Handy–Bessis bounds for the potential 1/r⁴ + 0.5/r + 2r + 2r⁴ (two dimensions, ℓ = 0)

A particle in two dimensions has H = p² + V(r), with V = 1/r⁴ + 0.5/r + 2r + 2r⁴ and ħ = 2m = 1. Its angular momentum is ℓ = 0. Bound the lowest level of this sector, E₀.

Bounds, including derived ones, are rounded outwards (lower ones down, upper ones up). Widths come from the printed numbers.

The reduced radial function u obeys −u″ + Uu = Eu, with U = r⁻⁴ − 0.25r⁻² + 0.5r⁻¹ + 2r + 2r⁴, and vanishes at the origin faster than any power. The lowest state has no node, so μₜ = ∫rᵗu dr are the moments of a positive measure. For a test function h, (H − E)h = R with
  R = −h″ + (2r⁴ + 2r + 0.5r⁻¹ − 0.25r⁻² + r⁻⁴ − E)h.
At E = E₀, ∫Ru dr = 0. Taking h = rᵗ for any integer t gives
  2μₜ₊₄ + 2μₜ₊₁ − Eμₜ + 0.5μₜ₋₁ − 0.25(2t − 1)²μₜ₋₂ + μₜ₋₄ = 0
With μ₀ = 1, in terms of E, μ₁, μ₋₁, μ₂, μ₋₂, μ₃, μ₋₃ and μ₄,
  μ₋₄ = E − 2μ₁ − 0.5μ₋₁ + 0.25μ₋₂ − 2μ₄
  μ₋₅ = −2 + Eμ₋₁ − 0.5μ₋₂ − 2μ₃ + 2.25μ₋₃
  μ₅ = −0.25 + 0.5Eμ₁ + 0.125μ₋₁ − μ₂ − 0.5μ₋₃
  μ₋₆ = (100E − 200μ₁ − 82μ₋₁ − 32μ₂ + 25μ₋₂ + 16Eμ₋₂ − 8μ₋₃ − 200μ₄)/16

Their Hankel matrix must be positive, also when weighted by r. Where that fails, some h has R > 0, which the integral above forbids at E₀. At E = 7,
  h = 1000r² − 5000r + 7610 − 3360r⁻¹ + 600r⁻² − 30r⁻³ + r⁻⁴
  h″ = 2000 − 6720r⁻³ + 3600r⁻⁴ − 360r⁻⁵ + 20r⁻⁶
  R = 2000r⁶ − 10000r⁵ + 15220r⁴ − 4720r³ − 15800r² + 50660r − 64738 + 29775r⁻¹ − 6842.5r⁻² + 3072r⁻³ + 3838r⁻⁴ − 2992r⁻⁵ + 579.75r⁻⁶ − 30r⁻⁷ + r⁻⁸
R is positive for r > 0, with minimum 7.7 at r ≈ 1.03. As h > 0 too, the local energy E + R/h exceeds E, and E₀ > 7 (Barta).
At E = 10,
  h = 60000r³ − 280000r² + 438300r − 264200 + 77900r⁻¹ − 11000r⁻² + 600r⁻³ + r⁻⁵
  h″ = 360000r − 560000 + 155800r⁻³ − 66000r⁻⁴ + 7200r⁻⁵ + 30r⁻⁷
  R = 120000r⁷ − 560000r⁶ + 876600r⁵ − 408400r⁴ − 1004200r³ + 3684600r² − 5425200r + 3646950 − 982673r⁻¹ − 63800r⁻² + 251525r⁻³ − 195148r⁻⁴ + 70540r⁻⁵ − 10999.5r⁻⁶ + 569.75r⁻⁷ + r⁻⁹
R is positive for r > 0, with minimum 330 at r ≈ 0.990. Also h > 0, so E₀ > 10.
At E = 25,
  h = 100r³ − 1100r² + 4700r − 8180 + 5820r⁻¹ − 1990r⁻² + 350r⁻³ − 30r⁻⁴ + r⁻⁵
  h″ = 600r − 2200 + 11640r⁻³ − 11940r⁻⁴ + 4200r⁻⁵ − 600r⁻⁶ + 30r⁻⁷
  R = 200r⁷ − 2200r⁶ + 9400r⁵ − 16160r⁴ + 6940r³ + 32970r² − 134335r + 220905 − 154643r⁻¹ + 54305r⁻² − 18200r⁻³ + 5184.5r⁻⁴ + 1492.5r⁻⁵ − 1382r⁻⁶ + 319.75r⁻⁷ − 30r⁻⁸ + r⁻⁹
R is positive for r > 0, with minimum 57 at r ≈ 1.81. Here h changes sign at r ≈ 0.441 and 1.85. Kept only where h < 0, so that hR < 0, the test function is a trial state of energy below E, so E₀ < 25.
The table has the best bounds found as more moments are used, each with an exactly checked h. Diagonalization guides the search for E. The interval's width is relative to the first excitation energy in this sector, E₁ − E₀ ≈ 13.2.

moments | matrix size | E₀ | width | seconds
r⁻⁵ to r³ | 5 | ≥ 1.9 | — | 0.02
r⁻⁶ to r⁴ | 6 | ≥ 6.0 | — | 0.02
r⁻⁷ to r⁵ | 7 | ≥ 6.0 | — | 0.03
r⁻⁸ to r⁶ | 8 | [8.4, 280.2] | 21 | 0.08
r⁻⁹ to r⁷ | 9 | [10.3, 20.7] | 0.79 | 0.06
r⁻¹¹ to r⁹ | 11 | [10.86, 11.83] | 0.073 | 0.08
r⁻¹³ to r¹¹ | 13 | [11.28, 11.42] | 0.011 | 0.1
r⁻¹⁵ to r¹³ | 15 | [11.344, 11.366] | 0.0017 | 0.2
r⁻¹⁷ to r¹⁵ | 17 | [11.3475, 11.3511] | 2.7×10⁻⁴ | 0.4
r⁻²¹ to r¹⁹ | 21 | [11.35037, 11.350465] | 7.2×10⁻⁶ | 0.8

With moments from r⁻¹¹ to r⁹: without the matrix weighted by r, only E₀ ≥ 3.3 is found.

E₀ is concave in the coefficient of r⁴ in V, with slope ⟨r⁴⟩. The same method gives E₀ ≥ 11.006649 at 1.8 and E₀ ≥ 11.675948 at 2.2. The chords to E₀ ≤ 11.350465 at 2 put ⟨r⁴⟩ in [1.627, 1.720], and diagonalization gives 1.671.

Let E* be the lowest level for ℓ = 1. With test functions h,
  R = −h″ + (2r⁴ + 2r + 0.5r⁻¹ + 0.75r⁻² + r⁻⁴ − E)h
  2μₜ₊₄ + 2μₜ₊₁ − Eμₜ + 0.5μₜ₋₁ − 0.25(2t + 1)(2t − 3)μₜ₋₂ + μₜ₋₄ = 0
  μ₋₄ = E − 2μ₁ − 0.5μ₋₁ − 0.75μ₋₂ − 2μ₄
  μ₋₅ = −2 + Eμ₋₁ − 0.5μ₋₂ − 2μ₃ + 1.25μ₋₃
  μ₅ = −0.25 + 0.5Eμ₁ − 0.375μ₋₁ − μ₂ − 0.5μ₋₃
At E = 9,
  h = 100r² − 520r + 883 − 540r⁻¹ + 154r⁻² − 20r⁻³ + r⁻⁴
  h″ = 200 − 1080r⁻³ + 924r⁻⁴ − 240r⁻⁵ + 20r⁻⁶
  R = 200r⁶ − 1040r⁵ + 1766r⁴ − 880r³ − 1632r² + 6456r − 9410 + 5219.5r⁻¹ − 933.75r⁻² + 414r⁻³ + 55.5r⁻⁴ − 314.5r⁻⁵ + 134.75r⁻⁶ − 20r⁻⁷ + r⁻⁸
R is positive for r > 0, with minimum 3.7 at r ≈ 1.09. Also h > 0, so E* > 9.
Moments from r⁻²¹ to r¹⁹ put E* in [12.49258, 12.492694], and E* − E₀ in [1.142115, 1.142324].